An infinite chain with unequal bonds of PbSi, with a cell of 10.9 bohr and model ions

The chain runs along x with period a = 10.9 bohr, and each cell holds Pb at (0, 0, 0) and Si at (0.4, 0, 0), given as (x/a, y, z) with y and z in bohr. The atoms are clamped model ions, with Z = 4, r_c = 1.15 for Pb, and Z = 4, r_c = 1 for Si. They repel as point charges, and attract an electron by −Z[erf(2r/r_c + 2) + erf(2r/r_c − 2)]/2r. Electrons, N = 8 per cell, move in all of three-dimensional space with kinetic energy p²/2 and repulsion 1/r (atomic units). Bound the ground-state energy per cell, e, in the limit of long periodic supercells. Then do the same for a second geometry (zigzag chain), with N = 8. That chain runs along x with period a = 8.3 bohr, and each cell holds Pb at (0, 1.25, 0) and Si at (1/2, −1.25, 0), given as (x/a, y, z) with y and z in bohr.

Bounds are rounded outwards (lower ones down, upper ones up). Gaps, percentages and bounds on energy differences come from the printed numbers.

From below. Replace the repulsion by erf(r/s)/r with s = 2.2, which is smaller and has a positive Fourier transform. Its energy then lies above its tangent at any reference charge (Onsager). Neutralize each ion by Gaussian clouds ∝ exp(−r²/w²), with the charges Pb 2.2 (w = 2.3) + 1.8 (w = 2.5); Si 4 (w = 2). The electrons become independent, and a cloud of charge q adds q erf(r/√(w² + s²))/r to its ion's potential, which makes it short-ranged:

r | 0.7 | 1 | 3 | 4 | 6
Pb | 0.60 | −0.077 | −0.26 | −0.082 | −0.0061
Si | 0.36 | −0.54 | −0.20 | −0.057 | −0.0029

The constants per cell are −N/(s√π) = −2.052 for the electrons' self-energy, −4.758 for the clouds', and 0.427 from the leftover repulsions Σqq′ erfc(d/√(w² + w′² + s²))/d between sites at distance d. They come from these pairs, at unrounded d:

pair | d | number per cell | energy
Pb–Si | 4.360 | 1 | 0.389
Pb–Si | 6.540 | 1 | 0.038
others | – | – | 0.0002

Neumann walls can only lower the levels, so cut space at a centred tube of cross-section 12 × 12. Outside it the potential exceeds −0.0090, so nothing there lies below the Fermi level, −0.138. Each screened ion's potential is negative from the walls on, so adding its mirror images lowers the potential inside and makes it periodic. Those bands are certified with 3171 cosine and plane waves, where a Schur complement for the others costs 0.0013, and on 14 k-points, where concavity in k costs 0.0017. With both allowances they sum to at least −2.133, and the occupied ones, with all but the farthest waves' part of that complement, are:

band | parity | near k = 0 | sampled range | electrons | energy
1 | even in y, even in z | −0.487 | −0.487 to −0.484 | 2 | −0.970
2 | even in y, even in z | −0.258 | −0.300 to −0.258 | 2 | −0.563
3 | even in y, even in z | −0.189 | −0.189 to −0.088 | 1.14 | −0.191
4 | odd in y, even in z | −0.145 | −0.145 to −0.135 | 1.43 | −0.203
5 | even in y, odd in z | −0.145 | −0.145 to −0.135 | 1.43 | −0.203
The energies total −2.130. Concavity, the farthest waves and rounding take off another 0.003.

From above. Take Bloch orbitals that vanish on the walls (2686 waves, periodic parts frozen around each of 5 k-points). Confining the electric field to the tube can only raise its energy (Thomson), which bounds the electrostatics by an Ewald sum over mirror images, whose cores only repel. The freezing damps exchange at separation r by no more than a factor 1 − (r/30)², and what lies beyond is negative and dropped.

trial state | kinetic | ions and Hartree ≤ | exchange ≤ | e ≤ | time
unpolarized | 2.221 | −7.355 | −1.647 | −6.78 | 4 s

The lower bound depends on the clouds as follows, each with its own s. The sums list the three constants in the order above, and gaps are relative to the trial state's exchange energy.

clouds | s | constants + bands | e ≥ | gap to −6.78, over 1.647 | time
points (w = 0) | 3 | −1.505 − 6.018 + 0.151 − 1.870 | −9.25 | 150% | 8 s
Pb 4 (w = 2.4); Si 4 (w = 2) | 2.2 | −2.052 − 4.751 + 0.429 − 2.142 | −8.52 | 106% | 10 s
Pb 2.2 (w = 2.3) + 1.8 (w = 2.5); Si 4 (w = 2) | 2.2 | −2.052 − 4.758 + 0.427 − 2.133 | −8.52 | 106% | 8 s

At fixed clouds, s trades two losses, measured here in the best trial state: the dropped repulsion erfc(r/s)/r, mirror images included, and the energy of the density's fluctuations about its mean.

s | dropped repulsion | fluctuations | constants + bands | e ≥
0.99 | 0.160 | 3.05 | −4.559 − 5.576 + 0.230 − 0.452 | −10.36
1.5 | 0.368 | 1.63 | −3.009 − 5.261 + 0.293 − 0.944 | −8.93
2.2 | 0.774 | 0.857 | −2.052 − 4.758 + 0.427 − 2.133 | −8.52
2.8 | 1.20 | 0.556 | −1.612 − 4.325 + 0.586 − 3.386 | −8.74
3.3 | 1.57 | 0.410 | −1.368 − 3.988 + 0.744 − 4.467 | −9.08

The walls can also be moved in. The spreads are the electrons' uncertified rms y and z.

tube | potential outside ≥ | e ≥ (Neumann) | spread | e ≤ (Dirichlet) | spread
7 × 7 | −0.26 | −9.12 | some at the floor | −6.17 | 1.32, 1.25
10 × 10 | −0.038 | −8.56 | 1.62, 1.62 | −6.71 | 1.54, 1.54
12 × 12 | −0.0090 | −8.52 | 1.57, 1.57 | −6.78 | 1.61, 1.61

So −8.52 ≤ e ≤ −6.78, a gap of 0.218 per electron. Per cell it is 106% of the trial exchange energy and 26% of the upper bound's size. Narrowing the tube to 7 × 7 costs 0.60 below and 0.61 above, and there the proved floor outside, which is not sharp, limits the Fermi level. At s = 2.2 the two losses make up 44.5% and 49.3% of the gap, and the band sum's allowances 0.2%, which leaves 6.0% for the rest.

The second chain. With s = 2.1 and the clouds Pb 2.2 (w = 2.3) + 1.8 (w = 2.4); Si 4 (w = 2), the pair terms include 0.437 from 2 Pb–Si at 4.845, 0.005 from 1 Pb–Pb at 8.300 and 0.002 from 1 Si–Si at 8.300. In a tube of 15 × 12, the floor outside is −0.0071 and the bands fill to −0.0977:

band | parity | near k = 0 | sampled range | electrons | energy
1 | even in z | −0.455 | −0.455 to −0.414 | 2 | −0.875
2 | even in z | −0.226 | −0.350 to −0.226 | 2 | −0.583
3 | even in z | −0.191 | −0.191 to −0.129 | 2 | −0.326
4 | odd in z | −0.135 | −0.135 to −0.080 | 1.56 | −0.189
5 | even in z | −0.075 | −0.109 to −0.054 | 0.44 | −0.046
The energies total −2.019. Concavity, the farthest waves and rounding take off another 0.003.

trial state | kinetic | ions and Hartree ≤ | exchange ≤ | e ≤ | time
unpolarized | 2.261 | −7.415 | −1.718 | −6.87 | 1 s

clouds | s | constants + bands | e ≥ | gap to −6.87, over 1.718 | time
points (w = 0) | 2.9 | −1.556 − 6.226 + 0.120 − 1.697 | −9.36 | 145% | 4 s
Pb 4 (w = 2.3); Si 4 (w = 2) | 2.1 | −2.149 − 4.894 + 0.430 − 1.977 | −8.59 | 100% | 4 s
Pb 2.2 (w = 2.3) + 1.8 (w = 2.4); Si 4 (w = 2) | 2.1 | −2.149 − 4.862 + 0.444 − 2.022 | −8.59 | 100% | 3 s

s | dropped repulsion | fluctuations | constants + bands | e ≥
0.95 | 0.157 | 3.17 | −4.751 − 5.642 + 0.224 − 0.419 | −10.59
1.5 | 0.393 | 1.58 | −3.009 − 5.300 + 0.304 − 0.944 | −8.95
2.1 | 0.763 | 0.886 | −2.149 − 4.862 + 0.444 − 2.022 | −8.59
2.6 | 1.14 | 0.599 | −1.736 − 4.492 + 0.605 − 3.123 | −8.75
3.2 | 1.65 | 0.403 | −1.410 − 4.072 + 0.845 − 4.549 | −9.19

tube | potential outside ≥ | e ≥ (Neumann) | spread | e ≤ (Dirichlet) | spread
10 × 7 | −0.24 | −9.06 | some at the floor | −6.47 | 1.86, 1.29
13 × 10 | −0.032 | −8.62 | 1.93, 1.62 | −6.83 | 1.99, 1.50
15 × 12 | −0.0071 | −8.59 | 1.90, 1.60 | −6.87 | 2.02, 1.56

So −8.59 ≤ e ≤ −6.87, a gap of 0.215 per electron. Per formula unit, the second energy minus the first lies between −1.81 and 1.65, though the upper bounds alone differ by −0.09.